The second gap of the optical lattice −3 cos 2x

An atom on the infinite line has H = −d²/dx² + V with V = −3 cos 2x, of period π, in recoil units. Bound the gap between bands 2 and 3.

Bounds are rounded outwards (lower ones down, upper ones up). Percentages, and bounds on the gap for this V, come from the printed numbers.

V is even, so by Floquet theory gap n lies between the levels aₙ and bₙ that grow out of cos nx and sin nx. Here they are a₂ and b₂, of period π. Adding the amplitudes gives V ≥ v = −3.

a₂ is the second level among 1, cos 2x, cos 4x, …, where
V × 1 = −3 cos 2x
V cos 2x = −1.5 − 1.5 cos 4x
V cos 4x = −1.5 cos 2x − 1.5 cos 6x
Twice the mean of f(H − E)g, for f and g up to cos 4x, is the matrix

  [−2E, −3, 0]
  [−3, 4 − E, −1.5]
  [0, −1.5, 16 − E]

At E = 4.7479 its pivots in Gaussian elimination (exact in sign) are −9.50, 0.200 and −0.00423. As two are negative, min–max gives a₂ < 4.7479. On the omitted waves H − E ≥ q² + v − E, where q ≥ 6 is the wave number. So the Schur complement is at least the matrix minus Σ uuᵀ/(q² + v − E), with u each wave's column of couplings. For the lower bound take E = 4.7466:

omitted | u | denominator
cos 6x | (0, 0, −1.5) | 36 − 3 − 4.7466 = 28.2534

The entries that change are
(3, 3): 11.2534 − 2.25/28.2534 ≈ 11.17376

The pivots become −9.49, 0.201 and 0.00457. As only one is negative, a₂ ≥ 4.7466.

b₂ is the lowest level among sin 2x, sin 4x, sin 6x, …, where
V sin 2x = −1.5 sin 4x
V sin 4x = −1.5 sin 2x − 1.5 sin 6x
V sin 6x = −1.5 sin 4x − 1.5 sin 8x
Up to sin 6x the matrix is

  [4 − E, −1.5, 0]
  [−1.5, 16 − E, −1.5]
  [0, −1.5, 36 − E]

At E = 3.8143 its pivots are 0.186, 0.0694 and −0.243. As one is negative, b₂ < 3.8143. For the lower bound take E = 3.8142:

omitted | u | denominator
sin 8x | (0, 0, −1.5) | 64 − 3 − 3.8142 = 57.1858

The entries that change are
(3, 3): 32.1858 − 2.25/57.1858 ≈ 32.14645

The pivots become 0.186, 0.0760 and 2.54. As none is negative, b₂ ≥ 3.8142.

So 0.9323 ≤ a₂ − b₂ ≤ 0.9337. With other numbers of waves in each sector:

waves | b₂ | a₂ | uncertainty/gap | time
2 | [3.8141, 3.8154] | [4.68, 4.92] | 26% | 2 ms
3 | [3.8142908, 3.8142921] | [4.7466, 4.7479] | 0.14% | 2 ms
4 | [3.81429087, 3.81429088] | [4.7467793, 4.7467808] | 0.00016% | 2 ms

The gap therefore lies in [0.93248842, 0.93248993]. Against a₂ ≈ 4.7467795 (from a more precise calculation), the upper bound from three waves, 4.7478383, is 0.0010588 too high and the lower one, 4.7466677, is 0.0001118 too low. Aronszajn's projection of V − v on the same waves leaves it 0.0000524 too low.

Perturbatively, a₂ − b₂ is about twice the amplitude for scattering from wave number −2 to 2. Keeping only forward steps:
−2 → 0 → 2: (−1.5)×(−1.5)/4 ≈ 0.563
Twice that is about 1.13, which is 1.21 times the true value.

Changing one amplitude:

amplitude of cos 2x | a₂ − b₂
−0.75 | [0.0692, 0.0693]
−1.5 | [0.265, 0.266]
−3 | [0.932, 0.933]
−6 | [2.76, 2.77]